Testing nine moments of two boson modes

The a are boson annihilation operators. Does any state have these means?
  (a) ⟨a₁²⟩ = 0, ⟨a₁⁴⟩ = 0.1, ⟨a₁†a₁⟩ = 0.1, ⟨a₁²a₂²⟩ = 0, ⟨a₁†a₁³⟩ = 0.1, ⟨a₁†²a₁²⟩ = 0.2, ⟨a₂†²a₁²⟩ = 0, ⟨a₂†²a₂²⟩ = 1.3, ⟨a₁†a₁a₂²⟩ = 0.6
  (b) ⟨a₁²⟩ = −0.4, ⟨a₁⁴⟩ = 0, ⟨a₁†a₁⟩ = 1.15, ⟨a₁²a₂²⟩ = 0, ⟨a₁†a₁³⟩ = 0, ⟨a₁†²a₁²⟩ = 0.8, ⟨a₂†²a₁²⟩ = −0.4, ⟨a₂†²a₂²⟩ = 0.2, ⟨a₁†a₁a₂²⟩ = 0.2
  (c) ⟨a₁²⟩ = −0.1, ⟨a₁⁴⟩ = 0.1, ⟨a₁†a₁⟩ = 0.65, ⟨a₁²a₂²⟩ = 0, ⟨a₁†a₁³⟩ = −0.1, ⟨a₁†²a₁²⟩ = 0.3, ⟨a₂†²a₁²⟩ = 0.3, ⟨a₂†²a₂²⟩ = 0.3, ⟨a₁†a₁a₂²⟩ = −0.3
  (d) ⟨a₁²⟩ = −0.12, ⟨a₁⁴⟩ = 0.5, ⟨a₁†a₁⟩ = 0.26, ⟨a₁²a₂²⟩ = −0.2, ⟨a₁†a₁³⟩ = 0.2, ⟨a₁†²a₁²⟩ = 0.16, ⟨a₂†²a₁²⟩ = 0.12, ⟨a₂†²a₂²⟩ = 0.74, ⟨a₁†a₁a₂²⟩ = 0.2

(a) For A = x₁·a₁†² + x₂·a₁†a₁ + x₃·a₁² + x₄·a₂² with real x, every state has ⟨A†A⟩ = xᵀMx ≥ 0. Here Mᵢⱼ is the real part of ⟨Oᵢ†Oⱼ⟩, for the operators O in A. The given means are real, so the adjoint of each operator has the same mean:
  M₁₁ = 2 + 4⟨a₁†a₁⟩ + ⟨a₁†²a₁²⟩; M₁₂ = 2⟨a₁²⟩ + ⟨a₁†a₁³⟩; M₁₃ = ⟨a₁⁴⟩; M₁₄ = ⟨a₁²a₂²⟩
  M₂₂ = ⟨a₁†a₁⟩ + ⟨a₁†²a₁²⟩; M₂₃ = ⟨a₁†a₁³⟩; M₂₄ = ⟨a₁†a₁a₂²⟩
  M₃₃ = ⟨a₁†²a₁²⟩; M₃₄ = ⟨a₂†²a₁²⟩
  M₄₄ = ⟨a₂†²a₂²⟩
With the given numbers, M = [[2.6, 0.1, 0.1, 0], [0.1, 0.3, 0.1, 0.6], [0.1, 0.1, 0.2, 0], [0, 0.6, 0, 1.3]]. No principal 2 × 2 minor is negative. Completing squares,
  10xᵀMx = (1/13)(6x₂ + 13x₄)² + (1/2)(x₁ + x₂ + 2x₃)² + (1/102)(51x₁ + x₂)² − (185/663)x₂².

The squared forms are independent, so a negative coefficient makes xᵀMx negative for some x, and no state has these means. For example, A = −a₁² + 2a₁†a₁ − a₂² demands 4⟨a₁†a₁⟩ + 2⟨a₂†²a₁²⟩ − 4⟨a₁†a₁a₂²⟩ − 4⟨a₁†a₁³⟩ + 5⟨a₁†²a₁²⟩ + ⟨a₂†²a₂²⟩ ≥ 0, but 4·0.1 − 4·0.6 − 4·0.1 + 5·0.2 + 1.3 = −0.1.

(b) With the given numbers, M = [[7.4, −0.8, 0, 0], [−0.8, 1.95, 0, 0.2], [0, 0, 0.8, −0.4], [0, 0.2, −0.4, 0.2]]. Completing squares,
  20xᵀMx = 4(2x₃ − x₄)² + (4/37)(37x₁ − 4x₂)² + (1/51023)(1379x₂ + 148x₄)² − (592/1379)x₄².

No state has these means: A = −3a₁² + a₁†a₁ − 6a₂² demands ⟨a₁†a₁⟩ + 36⟨a₂†²a₁²⟩ − 12⟨a₁†a₁a₂²⟩ − 6⟨a₁†a₁³⟩ + 10⟨a₁†²a₁²⟩ + 36⟨a₂†²a₂²⟩ ≥ 0, but 1.15 + 36·(−0.4) − 12·0.2 + 10·0.8 + 36·0.2 = −0.45.

(c) With the given numbers, M = [[4.9, −0.3, 0.1, 0], [−0.3, 0.95, −0.1, −0.3], [0.1, −0.1, 0.3, 0.3], [0, −0.3, 0.3, 0.3]]. Completing squares,
  20xᵀMx = 6(−x₂ + x₃ + x₄)² + (1/13)(−6x₁ + 13x₂ + 4x₃)² + (2/8047)(619x₁ + 25x₃)² − (858/619)x₃².

No state has these means: A = −3a₁² + a₁†a₁ + 3a₂² demands ⟨a₁†a₁⟩ − 18⟨a₂†²a₁²⟩ + 6⟨a₁†a₁a₂²⟩ − 6⟨a₁†a₁³⟩ + 10⟨a₁†²a₁²⟩ + 9⟨a₂†²a₂²⟩ ≥ 0, but 0.65 − 18·0.3 + 6·(−0.3) − 6·(−0.1) + 10·0.3 + 9·0.3 = −0.25.

(d) With the given numbers, M = [[3.2, −0.04, 0.5, −0.2], [−0.04, 0.42, 0.2, 0.2], [0.5, 0.2, 0.16, 0.12], [−0.2, 0.2, 0.12, 0.74]]. Completing squares,
  50xᵀMx = (1/8)(25x₁ + 10x₂ + 8x₃ + 6x₄)² + (5/104)(−23x₁ + 2x₂ + 26x₄)² + (1/624)(−269x₁ + 72x₂)² − (2857/48)x₁².

No state has these means: A = −5a₁² + 2a₁†a₁ + a₁†² demands 2 + 8⟨a₁²⟩ + 8⟨a₁†a₁⟩ − 10⟨a₁⁴⟩ − 16⟨a₁†a₁³⟩ + 30⟨a₁†²a₁²⟩ ≥ 0, but 2 + 8·(−0.12) + 8·0.26 − 10·0.5 − 16·0.2 + 30·0.16 = −0.28.